The vorticity at which a superconducting disc nucleates in a non-uniform field

The linearized Ginzburg–Landau operator H = (−i∇ − A)² acts on the continuum disc r < 1, with ∂ψ/∂r = −2ψ at r = 1. The field is B = 2 − 16r², so A_φ = r − 4r³. Which angular factor e^(imφ) has the lowest level E, and what is E?

Bounds are rounded outwards (lower ones down, upper ones up). Gaps come from the printed numbers.

The enclosed flux is Φ = r² − 4r⁴ quanta, and sector m has the potential (m − Φ)²/r². Since −3 ≤ Φ ≤ 0.0625, any m < −3 or m > 1 has a higher potential everywhere than the nearer of those two, and can't be lowest. Put x = r² and write the radial function as r^|m| f(x). For f > 0 obeying the boundary conditions, a sector's lowest level lies within the range of Hf/f (Barta). When its numerator and denominator are expanded in x^j(1 − x)^(n − j), with n the larger degree, Hf/f is a weighted mean of the ratios of their coefficients. Numerical solutions suggest separating the sectors at 6.

m = 0: Hf = −4x f″ − 4f′ + (x − 8x² + 16x³)f, with f′(1) = −f(1).
  f = 4 − 5x + 2x², f′ = −5 + 4x,
  Hf/f = (20 − 28x − 37x² + 106x³ − 96x⁴ + 32x⁵)/(4 − 5x + 2x²).
The ratios are 20/4 ≈ 5.00, 72/15 ≈ 4.80, 51/22 ≈ 2.32, 27/16 ≈ 1.69, −7/6 ≈ −1.17, −3/1 ≈ −3.00, all below 6.

m = −3: Hf = −4x f″ − 16f′ + (6 − 23x − 8x² + 16x³)f, with f′(1) = −(5/2)f(1).
  f = 7 − 5x, f′ = −5,
  Hf/f = (122 − 191x + 59x² + 152x³ − 80x⁴)/(7 − 5x).
The ratios are 122/7 ≈ 17.43, 297/23 ≈ 12.91, 218/27 ≈ 8.07, 185/13 ≈ 14.23, 62/2 ≈ 31.00, all above 6.

m = −2: Hf = −4x f″ − 12f′ + (4 − 15x − 8x² + 16x³)f, with f′(1) = −2f(1).
  f = 4 − 4x + x², f′ = −4 + 2x,
  Hf/f = (64 − 108x + 32x² + 81x³ − 72x⁴ + 16x⁵)/(4 − 4x + x²).
The ratios are 64/4 ≈ 16.00, 212/16 ≈ 13.25, 240/25 ≈ 9.60, 169/19 ≈ 8.89, 74/7 ≈ 10.57, 13/1 ≈ 13.00, all above 6.

m = −1: Hf = −4x f″ − 8f′ + (2 − 7x − 8x² + 16x³)f, with f′(1) = −(3/2)f(1).
  f = 6 − 4x − x² + x³, f′ = −4 − 2x + 3x²,
  Hf/f = (44 − 26x − 70x² + 137x³ − 63x⁴ − 24x⁵ + 16x⁶)/(6 − 4x − x² + x³).
The ratios are 44/6 ≈ 7.33, 238/32 ≈ 7.44, 460/69 ≈ 6.67, 477/77 ≈ 6.19, 328/47 ≈ 6.98, 115/15 ≈ 7.67, 14/2 ≈ 7.00, all above 6.

m = 1: Hf = −4x f″ − 8f′ − (2 − 9x + 8x² − 16x³)f, with f′(1) = −(3/2)f(1).
  f = 8 − 9x + 3x², f′ = −9 + 6x,
  Hf/f = (56 + 18x − 151x² + 227x³ − 168x⁴ + 48x⁵)/(8 − 9x + 3x²).
The ratios are 56/8 ≈ 7.00, 298/31 ≈ 9.61, 481/47 ≈ 10.23, 442/35 ≈ 12.63, 185/13 ≈ 14.23, 30/2 ≈ 15.00, all above 6.

So the ground state has m = 0. Polynomials fitted to flatten Hf/f about the numerical energies, checked exactly, for it and for m = −1, which lies about 3.54 higher:
degree | E ≥ | E ≤ | m = −1 level ≥ | ≤ | E's gap/splitting | seconds
3 | 3.28 | 3.53 | 6.74 | 7.24 | 0.071 | 0.01
4 | 3.35 | 3.51 | 6.85 | 7.11 | 0.045 | 0.02
6 | 3.4396 | 3.4429 | 6.9776 | 6.9836 | 9.3e-4 | 0.02
8 | 3.441117 | 3.441196 | 6.98053 | 6.98067 | 2.2e-5 | 0.03
11 | 3.441157382 | 3.441157419 | 6.98059794 | 6.98059815 | 1.0e-8 | 0.05

The candidate sectors' lowest levels are about 16.867 (m = −3), 11.180 (m = −2), 6.981 (m = −1), 3.441 (m = 0) and 10.847 (m = 1).

The lowest sector as B is scaled:
factor | m | lower | upper
0.3 | 0 | 2.6470 | 2.6471
0.55 | 0 | 2.8490 | 2.8491
0.85 | 0 | 3.2177 | 3.2178
1 | 0 | 3.4411 | 3.4412
1.1 | 0 | 3.6003 | 3.6004